Levels of a harmonic trap with a Gaussian plug in two dimensions, bounded by its classical partition function

In the continuum in two dimensions, H = −½∇² + V(r) (ħ = 1, unit mass), with V(r) = r²/2 + 20e^(−0.5r²). Bound the lowest level E for |m| = 0, 1, 2, 3, 5, 7 and 8, from integrals of the Boltzmann factor e^(−tV). Errors, in brackets, are relative to the kinetic energy.

Bounds are rounded outwards (lower ones down, upper ones up). Errors come from the printed numbers, unless stated otherwise.

Dividing out r^|m| makes each of these levels a ground state in D = 2 + 2|m| dimensions. There the classical partition function is Z = cJ/(0.5t)^(D/2), with J = ∫r^(D−1) e^(−tV) dr and c = 2^(1−D)/Γ(D/2). Golden–Thompson gives e^(−tE) ≤ Z for every t (Symanzik's bound). One can instead bound the kinetic energy by the density's entropy (log-Sobolev), and then use Gibbs' variational principle. That raises the bound to E ≥ (D ln(e/2) − ln Z)/t, which is exact for an oscillator. For comparison, Hardy's inequality gives E ≥ min[V + 0.125(D − 2)²/r²]. From above, ψ = e^(−tV/2) has the energy ⟨V⟩ + 0.125t²⟨V′²⟩, where V′ = r − 20r e^(−0.5r²). Integrals are enclosed in interval arithmetic, and errors are measured from the middle of a validated node count's interval.

For m = 0, D = 2, c = 1/2 and 5.1609 < E < 5.1610, with a kinetic energy near 0.555.
- Symanzik, at t = 5.1: J ≈ 1.593×10⁻⁹ and ln Z ≈ −21.887, so E ≥ 4.291 (157%).
- Log-Sobolev, at t = 3.4: J ≈ 1.7533×10⁻⁶, so tE is at least about 0.6137 + 14.4778, and E ≥ 4.438 (130%). Numerically, Gibbs' step causes 34% of the unrounded error.
- The trial state, at t = 0.94: ⟨V⟩ ≈ 4.6143 and ⟨V′²⟩ ≈ 5.42663, so E ≤ 5.214 (9.6%).

The log-Sobolev bound in the other sectors:
|m| | c | t | J | ln Z | lower
1 | 1/8 | 3.9 | 1.3853×10⁻⁶ | −16.9047 | 4.649 (93%)
2 | 1/64 | 3.5 | 0.000047358 | −15.7955 | 5.039 (51%)
3 | 1/768 | 3.1 | 0.001732 | −14.755 | 5.55 (27%)
5 | 1/245760 | 2.6 | 0.8311 | −14.171 | 6.86 (8.2%)
7 | 1/165150720 | 2.3 | 240.68 | −14.5570 | 8.463 (2.5%)
8 | 1/5284823040 | 2.2 | 3766.5 | −15.0120 | 9.334 (1.5%)

The other two lower bounds, the trial state's upper bound, and the true level with its uncertified kinetic energy:
|m| | Hardy | Symanzik | trial state | E between | ⟨T⟩
1 | 4.07 (184%) | 4.399 (132%) | 5.385 (22%) | 5.2455 and 5.2456 | 0.640
2 | 4.32 (133%) | 4.623 (98%) | 5.704 (24%) | 5.4934 and 5.4935 | 0.885
3 | 4.71 (94%) | 4.92 (77%) | 6.14 (20%) | 5.889 and 5.890 | 1.26
5 | 5.88 (52%) | 5.71 (59%) | 7.28 (10%) | 7.044 and 7.045 | 2.26
7 | 7.41 (33%) | 6.71 (54%) | 8.72 (5.0%) | 8.5499 and 8.5500 | 3.42
8 | 8.27 (28%) | 7.27 (53%) | 9.52 (3.2%) | 9.3924 and 9.3925 | 4.01

Hardy beats Symanzik for |m| = 5, 7 and 8, but never beats log-Sobolev here.